Building a superpotential for a sum of two powers, one function at a time

In the continuum in three dimensions, H = −∇² + V(r) (ħ = 1, mass ½), with V(r) = r² − 4/√r. Bound the lowest level E with ℓ = 3 and with ℓ = 6 by factorizing H. Errors are relative to the kinetic energy.

Bounds are rounded outwards (lower ones down, upper ones up). Errors come from the printed numbers, unless stated otherwise; those marked "under" are worst cases, rounded up.

For ℓ = 3 and any φ(r), let A = d/dr − 4/r + φ. On reduced radial functions H = A†A + L, where L = V + φ′ + 8φ/r − φ², so E ≥ inf L (Barta), as A†A ≥ 0. If the solution of Au = 0 has a finite norm and energy, it gives the upper bound ⟨L⟩. Maximizing inf L is a convex problem. Of 34 candidate terms, each step adds the one that does best and can be rounded and proved in interval arithmetic, with near ties going to the shorter formula. A few of the others, picked by rank, are compared with it, using unrounded and uncertified optima. The tables give each step's bounds, L at a few radii, and the time to round and prove the lower bound. Errors are measured from the middle of the node count's interval.

1. Alone, √r leaves an error of 9.0%. Using √(0.5 + r) instead would make it 1.3 times as large, and using a constant instead would make it 2.3 times as large. With φ = 1.5√r, L = 8.75/√r − 2.25r + r² ≥ 5.68, tightest at r ≈ 1.9. Here u = r⁴ exp(−r^(3/2)).
2. Adding r/√(1 + r²) removes 94% of the error. That gain would be 93% as large with r e^(−0.25r²), under 1% with a constant and under 1% with 1/r. With φ = 3.5√r − 3.089r/√(1 + r²), L = 25.75/√r − 12.25r + r² − 27.801/√(1 + r²) + 21.623r^(3/2)/√(1 + r²) − 9.541921r²/(1 + r²) + 3.089r²/(1 + r²)^(3/2) ≥ 6.092, tightest at r ≈ 1.6 and 2.4. Here u = r⁴ exp(3.089√(1 + r²) − 7r^(3/2)/3).
3. Adding r removes 78% of the error. That gain would be 30% as large with r/(0.25 + r²), under 1% with 1/(2 + r) and under 1% with 1/r. With φ = 0.8√r − 0.475r/√(1 + r²) + 0.7353r, L = 2.8/√r + 6.6177 − 0.64r − 1.17648r^(3/2) + 0.45933391r² − 4.275/√(1 + r²) + 0.76r^(3/2)/√(1 + r²) + 0.698535r²/√(1 + r²) − 0.225625r²/(1 + r²) + 0.475r²/(1 + r²)^(3/2) ≥ 6.1135, tightest at r ≈ 1.2 and 2.3.
4. Adding e^(−0.5r) removes 99% of the error. That gain would be 99.9% as large with 1/(2 + r). With φ = 0.063√r + 0.0921r/√(1 + r²) + 0.976262r + 0.14704e^(−0.5r), φ′ = 0.0315/√r + 0.0921/(1 + r²)^(3/2) + 0.976262 − 0.07352e^(−0.5r) and L ≥ 6.11958, tightest at r ≈ 1.9 and 2.8.

A validated node count gives 6.11962182 < E < 6.11962183, with a kinetic energy near 4.88.
step | lower | error | upper | error | L(0.9) | L(1.5) | L(2) | L(2.5) | L(3) | time
1 | 5.68 | 9.0% | 6.195 | 1.5% | 8.01 | 6.02 | 5.69 | 6.16 | 7.30 | 9 ms
2 | 6.092 | 0.57% | 6.1209 | 0.026% | 6.744 | 6.094 | 6.098 | 6.093 | 6.147 | 60 ms
3 | 6.1135 | 0.13% | 6.119656 | 0.00070% | 6.1431 | 6.1172 | 6.1159 | 6.1160 | 6.1522 | 60 ms
4 | 6.11958 | 0.00086% | 6.119621840 | under 5×10⁻⁷% | 6.120115 | 6.119605 | 6.119584 | 6.119591 | 6.119604 | 0.2 s

Refitting without one term multiplies the final unrounded error by 47 (√r), 18 (r/√(1 + r²)), 680 (r) and 150 (e^(−0.5r)). At step 4 the dual optimum (uncertified), the lowest-energy distribution that these terms can't rule out, puts probabilities 0.1195, 0.6537 and 0.2268 at r ≈ 1.117, 1.868 and 2.755. Its ⟨r⟩ ≈ 1.98 and ⟨V⟩ ≈ 1.24 compare with the true 1.98 and 1.24.

For ℓ = 6, L = V + φ′ + 14φ/r − φ².

1. Alone, √r leaves an error of 6.1%. Using √(0.5 + r) instead would make it 1.2 times as large, and using a constant instead would make it 2.1 times as large. With φ = 1.7√r, L = 20.65/√r − 2.89r + r² ≥ 12.04, tightest at r ≈ 2.6. Here u = r⁷ exp(−17r^(3/2)/15).
2. Adding r e^(−0.5r) removes 96% of the error. That gain would be 99.7% as large with r/(4 + r²). With φ = 2.6√r − 2.072r e^(−0.5r), L = 33.7/√r − 6.76r + r² − 31.08e^(−0.5r) + 1.036r e^(−0.5r) + 10.7744r^(3/2) e^(−0.5r) − 4.293184r²e^(−r) ≥ 12.499, tightest at r ≈ 2.4 and 3.3. Here u = r⁷ exp(−26r^(3/2)/15 − 8.288e^(−0.5r) − 4.144r e^(−0.5r)).
3. Adding r removes 90% of the error. That gain would be 63% as large with r e^(−2r). With φ = 0.46√r − 0.244r e^(−0.5r) + 0.82616r, L = 2.67/√r + 12.3924 − 0.2116r − 0.7600672r^(3/2) + 0.3174596544r² − 3.66e^(−0.5r) + 0.122r e^(−0.5r) + 0.22448r^(3/2) e^(−0.5r) + 0.40316608r²e^(−0.5r) − 0.059536r²e^(−r) ≥ 12.515, tightest at r ≈ 1.9 and 3.0.

A validated node count gives 12.51674194 < E < 12.51674196, with a kinetic energy near 7.82.
step | lower | error | upper | error | L(1) | L(2.1) | L(2.6) | L(3.1) | L(4) | time
1 | 12.04 | 6.1% | 12.588 | 0.91% | 18.76 | 12.59 | 12.05 | 12.38 | 14.77 | 9 ms
2 | 12.499 | 0.23% | 12.51716 | 0.0053% | 14.673 | 12.510 | 12.502 | 12.503 | 12.572 | 30 ms
3 | 12.515 | 0.022% | 12.5167457 | 0.000048% | 12.621 | 12.5154 | 12.5160 | 12.5152 | 12.5491 | 50 ms

At step 3 the dual optimum (uncertified), the lowest-energy distribution that these terms can't rule out, puts probabilities 0.33 and 0.67 at r ≈ 1.95 and 2.98. Its ⟨r⟩ ≈ 2.64 and ⟨V⟩ ≈ 4.71 compare with the true 2.64 and 4.70.

These factorizations alone put the excitation energy between 6.3953 and 6.3972.